The best order of 5 unequal ions in a linear harmonic trap

5 classical particles move on the x axis: 2 of kind A (charge q = 1, trap energy 0.5x²), 2 of kind B (charge q = 1, trap energy 1.5x²) and 1 of kind C (charge q = 1, trap energy 2x²). A pair at distance r adds qq′/r. Find the order in the ground state, and enclose its energy E₀.

Bounds, including the cost of other orders, are rounded outwards (lower ones down, upper ones up), and the closest rival's energy down and its slack up. Percentages come from the printed bounds.

Clusters first. Write each trap energy as kx²/2. The k total 12, so Lagrange's identity bounds the trap energy below by Σ_pairs kk′r²/24, and each pair can be minimized alone.
pair | number | energy | best r | minimum
AA | 1 | (1/24)r² + 1/r | 2.289 | 0.6552
AB | 4 | (1/8)r² + 1/r | 1.587 | 0.9449
AC | 2 | (1/6)r² + 1/r | 1.442 | 1.0400
BB | 1 | (3/8)r² + 1/r | 1.101 | 1.3628
BC | 2 | (1/2)r² + 1/r | 1 | 1.5000
So E₀ ≥ 10.87. The sum of a triple's three such pair energies has the minimum (certified as below) ABA 2.600 (×2), ACA 2.763 (×1), ABB 3.445 (×2), ACB 3.617 (×4), BCB 4.725 (×1). Each pair lies in 3 triples, and dividing the total by 3 gives E₀ ≥ 11.34. The 5 clusters of 4, divided by 3, give 11.86.

In a fixed order each pair energy is convex in x′ − x, so it lies above its tangent at trial positions, a constant force qq′/r². The particles then decouple. With G the net force on one from the others, minimizing kx²/2 − Gx gives E ≥ E_trial − Σ (kx − G)²/(2k) for that whole order. Take ABCBA at −1.7, −0.7, 0, 0.7, 1.7. For each later particle, a row gives the distance, the pair energy and the force on that particle.
A₁ | 1, 1, 1 | 1.7, 0.5882, 0.346 | 2.4, 0.4167, 0.174 | 3.4, 0.2941, 0.087
B₂ | 0.7, 1.4286, 2.041 | 1.4, 0.7143, 0.51 | 2.4, 0.4167, 0.174
C₃ | 0.7, 1.4286, 2.041 | 1.7, 0.5882, 0.346
B₄ | 1, 1, 1
particle | G | kx | slack
A₁ | −1.607 | −1.7 | 0.00432
B₂ | −1.725 | −2.1 | 0.0234
C₃ | 0 | 0 | 0
B₄ | 1.725 | 2.1 | 0.0234
A₅ | 1.607 | 1.7 | 0.00432
The rows' pair energies sum to 2.299 + 2.5596 + 2.0168 + 1, and the trap adds 4.3600. The minimum for ABCBA is therefore in [12.179, 12.236].

trial for ABCBA | lower | upper | gap/E₀
equal spacing 0.8 from −1.6, matched to the equilibrium | 10.9 | 12.6 | 14%
equilibrium rounded to 0.1 | 12.179 | 12.236 | 0.47%
equilibrium rounded to 0.01 | 12.2169 | 12.2183 | 0.011%
equilibrium rounded to 0.001 | 12.21792845 | 12.21792873 | 2.3×10⁻⁶%
Measured from the final upper bound, the cluster bounds leave 11%, 7.2% and 2.9%.

The closest rival, ABBCA, taken at −1.69, −0.7, −0.05, 0.58, 1.6, has the unbalanced forces 0.011, −0.046, 0.002, 0.043, 0.01, so it can't go below its energy less its slack, 12.412 − 0.001 = 12.411. Certifying all 16 orders (up to reflection) at their equilibria, in interval arithmetic, took 0.02 s.
rank | order | spacings | E, at least
1 | ABCBA | 0.99, 0.67, 0.67, 0.99 | 12.21792866
2 | ABBCA | 0.99, 0.65, 0.63, 1.02 | 12.412
3 | AACBB | 0.88, 0.78, 0.63, 0.68 | 13.178
4 | AABCB | 0.87, 0.77, 0.63, 0.70 | 13.181
5 | AABBC | 0.87, 0.77, 0.62, 0.63 | 13.57
6 | ABCAB | 0.99, 0.65, 0.65, 0.62 | 13.74
7 | ACBAB | 1.02, 0.62, 0.64, 0.61 | 13.97
8 | ABACB | 0.96, 0.61, 0.61, 0.68 | 14.03
9 | ACABB | 1.00, 0.59, 0.60, 0.66 | 14.25
10 | ABBAC | 0.98, 0.63, 0.62, 0.58 | 14.35
11 | ABABC | 0.96, 0.60, 0.60, 0.61 | 14.46
12 | BACAB | 0.61, 0.64, 0.64, 0.61 | 15.34
13 | BAACB | 0.59, 0.61, 0.59, 0.67 | 15.75
14 | BABAC | 0.60, 0.63, 0.61, 0.56 | 16.02
15 | BAABC | 0.58, 0.61, 0.59, 0.60 | 16.21
16 | BBAAC | 0.64, 0.58, 0.59, 0.55 | 16.41
The first equilibrium's energy is at most 12.21792867. So 12.21792866 ≤ E₀ ≤ 12.21792867, and the ground state is ABCBA. Any inequivalent order costs at least 0.19 more, about 1.6% of E₀.